Ground-state phase diagram of the Ising model on the three-layer fcc(100) film

The infinite three-layer fcc(100) film consists of the integer points (x, y, z) with x + y + z even and z = 0, 2 (type A) or 1 (type B), with metric R² = x² + y² + z². Each site has a spin σ = ±1, and H = Σ J σᵢσⱼ, counting each pair once, with couplings labelled by symmetry class.

class | R² | example | pairs per site
1 | 2 | (0,0,0) to (1,0,1), A–B | 8/3
1′ | 2 | (0,0,0) to (1,1,0), A–A | 4/3
1″ | 2 | (1,0,1) to (0,1,1), B–B | 2/3
4 | 8 | (0,0,0) to (2,0,2), A–A, Δz = ±2 | 4/3

Bound the ground-state energy per site, E₀, for all real J₁, J₁′, J₁″ and J₄.

With spatial averages C = ⟨σᵢσⱼ⟩, the energy per site is E = (8/3)J₁C₁ + (4/3)J₁′C₁′ + (2/3)J₁″C₁″ + (4/3)J₄C₄. An inequality that holds in every state of a small cluster can be averaged over all the cluster's symmetry images. That makes it a linear constraint on these moments in any configuration, periodic or not. Below, a, b, c, … are the values on a cluster's sites, in order, and brackets give the classes of their pairs.

On the straight row a (0,0,0), b (1,0,1), c (2,0,2) [ab, bc in class 1; ac in 4], ⟨(a−b+c)²⟩ = 3 − 4C₁ + 2C₄ ≥ 1, as the sum is odd, so L₁ = 1 − 2C₁ + C₄ ≥ 0.
On the equilateral triangle a (0,0,0), b (1,0,1), c (0,1,1) [ab, ac in 1; bc in 1″], (b+c−a)² ≥ 1 gives L₂ = 1 − 2C₁ + C₁″ ≥ 0.
On (0,0,0), (1,1,0), (1,0,1) [ac, bc in 1; ab in 1′], (a+b−c)² ≥ 1 gives L₃ = 1 − 2C₁ + C₁′ ≥ 0.
On the sites of L₁, (a+b+c)² ≥ 1 gives L₄ = 1 + 2C₁ + C₄ ≥ 0.
On the sites of L₂, (a+b+c)² ≥ 1 gives L₅ = 1 + 2C₁ + C₁″ ≥ 0.
On the sites of L₃, (a+b+c)² ≥ 1 gives L₆ = 1 + 2C₁ + C₁′ ≥ 0.

These, with the obvious 1 − C₁′ ≥ 0, 1 − C₁″ ≥ 0 and 1 − C₄ ≥ 0, enclose a polytope with 9 vertices. As E is linear, its least value at a vertex bounds E₀ from below.

vertex | k with Lₖ = 0 | C₁ | C₁′ | C₁″ | C₄ | E
I | 1, 2, 3 | 1 | 1 | 1 | 1 | (8J₁ + 4J₁′ + 2J₁″ + 4J₄)/3
II | 1, 4 | 0 | 1 | 1 | −1 | (4J₁′ + 2J₁″ − 4J₄)/3
III | 4, 5, 6 | −1 | 1 | 1 | 1 | (4J₁′ + 2J₁″ + 4J₄ − 8J₁)/3
IV | 2, 5 | 0 | 1 | −1 | 1 | (4J₁′ − 2J₁″ + 4J₄)/3
V | 1, 2, 4, 5 | 0 | 1 | −1 | −1 | (4J₁′ − 2J₁″ − 4J₄)/3
VI | 3, 6 | 0 | −1 | 1 | 1 | (2J₁″ + 4J₄ − 4J₁′)/3
VII | 1, 3, 4, 6 | 0 | −1 | 1 | −1 | (2J₁″ − 4J₁′ − 4J₄)/3
VIII | 2, 3, 5, 6 | 0 | −1 | −1 | 1 | (4J₄ − 4J₁′ − 2J₁″)/3
IX | 1, 2, 3, 4, 5, 6 | 0 | −1 | −1 | −1 | (−4J₁′ − 2J₁″ − 4J₄)/3

Periodic structures realize these:
I: σ = +1 everywhere.
II: σ = −1 only at (0,0,0), with periods (1,1,0), (1,−1,0) (3-site cell).
III: σ = −1 on type A and σ = +1 on type B.
IV: σ = −1 only where 2x + z ≡ 1 mod 4 (6-site cell).
V: σ = −1 only at (1,0,1), (0,0,2), (1,1,2), with periods (2,0,0), (0,2,0) (6-site cell).
VI: σ = −1 only at (0,0,0), (0,0,2), with periods (2,0,0), (0,2,0) (6-site cell).
VII: σ = +1 only where 2x + z ≡ 0 mod 4 (6-site cell).
VIII: σ = −1 only where x ≡ 0 mod 2 (6-site cell).
IX: σ = −1 only where 2x + z ≡ 0, 1 mod 4 (6-site cell).

As all 9 are realized, the bound is always exact. A realized vertex is a ground state wherever no adjacent vertex (in brackets) is lower, for example:
VII: J₁ + J₁′ + J₄ ≥ 0 (I), J₁′ ≥ 0 (II), J₁′ + J₄ ≥ J₁ (III), J₄ ≥ 0 (VI), J₁″ ≤ 0 (IX).
VIII: 2J₁ + 2J₁′ + J₁″ ≥ 0 (I), 2J₁′ + J₁″ ≥ 2J₁ (III), J₁′ ≥ 0 (IV), J₁″ ≥ 0 (VI), J₄ ≤ 0 (IX).
IX: 2J₁ + 2J₁′ + J₁″ + 2J₄ ≥ 0 (I), 2J₁′ + J₁″ + 2J₄ ≥ 2J₁ (III), J₁′ ≥ 0 (V), J₁″ ≥ 0 (VII), J₄ ≥ 0 (VIII).

The last table starts from the box in which each moment has its own range, and admits the Lₖ by cluster size. It counts the region's vertices and those that a structure realizes. The searches whose results were kept took 0.7 s.

inequalities | vertices | realized | relative volume
none | 16 | 2 | 4.00
up to 3 sites | 9 | 9 | 1.00